Frustrating spins 1/2 on a polyhedron of 10 triangles and 3 quadrilaterals

All 10 sites have spin s = 1/2. H = Σ J Sᵢ·Sⱼ over 21 bonds:
J = 1 on 1–6, 2–5, 3–4, 4–7, 4–8, 5–8, 5–10, 6–7, 6–10, 7–9, 8–9, 9–10
J = x on 1–2, 1–3, 2–3, 4–5, 4–6, 5–6, 7–8, 7–10, 8–10
As x rises from 0, bound the first point x* at which the ground state's total spin changes.

Bounds are rounded outwards (lower ones down, upper ones up), and the intercepts and slopes of the states' lines are rounded up. Percentages come from the printed bounds.

Write H = A + xB. For x ≤ 0, Lieb–Mattis applies to the sublattices {1,2,3,7,8,10} and {4,5,6,9}, of spins 6×1/2 = 3 and 4×1/2 = 2, so S = 1. Let E be the lowest energy with S = 1, and F that of the other 5 sectors. Certified diagonalization (<0.1 s) gives, at x = 0:
S | multiplets | energy ≥ | slope ⟨B⟩ ≤
0 | 42 | −4.331 | 0.291
1 | 90 | −4.720 | 1.621
2 | 75 | −3.658 | 1.960
3 | 35 | −2.126 | 2.031
4 | 9 | 0.145 | 2.251
The one sector left out has energy ≥ 2.999.

Split B into solvable pieces, with S(…) summing spins:
  0.5 S(1,2,3)² ≥ 0.5×(1/2)×(3/2) = 0.375
  0.5 S(4,5,6)² ≥ 0.5×(1/2)×(3/2) = 0.375
  0.5 S(7,8,10)² ≥ 0.5×(1/2)×(3/2) = 0.375
Subtract the squares' s(s+1) terms, 4.5×0.75 = 3.375. So B ≥ 0.375 + 0.375 + 0.375 − 3.375 = −2.25. By Weyl, F ≥ −4.331 − 2.25x while E's state at x = 0 gives E ≤ −4.719 + 1.621x, so x* ≥ 0.388/3.871 ≥ 0.100.

E and F are concave, so they lie above their chords and below their states' lines ⟨A⟩ + x⟨B⟩. The spin holds while one of E's lines is under F's chords, and has changed once one of F's lines is under E's chords. A coarse scan first finds the spin changed at x = 0.5, so start there.
x = 0.5: E ≥ −4.17 with line −4.377 + 0.415x, and F ≥ −4.359 (S = 0) with line −4.062 − 0.591x.
  −4.719 + 1.621x minus F's chord is −0.388 at 0 and 0.4505 at 0.5, so x* ≥ 0.5×0.388/0.8385 ≥ 0.23.
  −4.062 − 0.591x minus E's chord is 0.658 at 0 and −0.1875 at 0.5, so x* ≤ 0.5×0.658/0.8455 ≤ 0.39.
x = 0.3: E ≥ −4.315 with line −4.618 + 1.015x, and F ≥ −4.294 (S = 0) with line −4.264 − 0.096x.
  [0, 0.3] is safe: at worst, at 0.3, −4.313 < −4.294.
  −4.618 + 1.015x minus F's chord is −0.0195 at 0.3 and 0.2485 at 0.5, so x* ≥ 0.3 + 0.2×0.0195/0.268 ≥ 0.314.
  −4.264 − 0.096x minus E's chord is 0.0222 at 0.3 and −0.142 at 0.5, so x* ≤ 0.3 + 0.2×0.0222/0.1642 ≤ 0.328.
x = 0.33: E ≥ −4.285 with line −4.5923 + 0.9316x, and F ≥ −4.2972 (S = 0) with line −4.2453 − 0.1571x.
  −4.5923 + 0.9316x minus F's chord is −0.01882 at 0.3 and 0.012328 at 0.33, so x* ≥ 0.3 + 0.03×0.01882/0.031148 ≥ 0.3181.
  −4.2453 − 0.1571x minus E's chord is 0.02257 at 0.3 and −0.012143 at 0.33, so x* ≤ 0.3 + 0.03×0.02257/0.034713 ≤ 0.3196.
x = 0.319: E ≥ −4.2954 with line −4.6024 + 0.9626x, and F ≥ −4.2956 (S = 0) with line −4.2527 − 0.1343x.
  −4.6024 + 0.9626x minus F's chord is −0.01962 at 0.3 and 0.0002694 at 0.319, so x* ≥ 0.3 + 0.019×0.01962/0.0198894 ≥ 0.3187.
  −4.2527 − 0.1343x minus E's chord is 0.02201 at 0.3 and −0.0001417 at 0.319, so x* ≤ 0.3 + 0.019×0.02201/0.0221517 ≤ 0.3189.

So 0.3187 ≤ x* ≤ 0.3189. The width is 0.063% of the lower end, and Weyl's bound reached 31% of that end. To first order in x, S = 0 would cross at (−4.331 + 4.72)/(1.621 − 0.291) ≈ 0.292. Classical spins start to cant near 0.173. Further diagonalization finds a ground state with S = 0 at x = 0.32, 0.5, 1, 1.5, 2, 3, 5 and 10.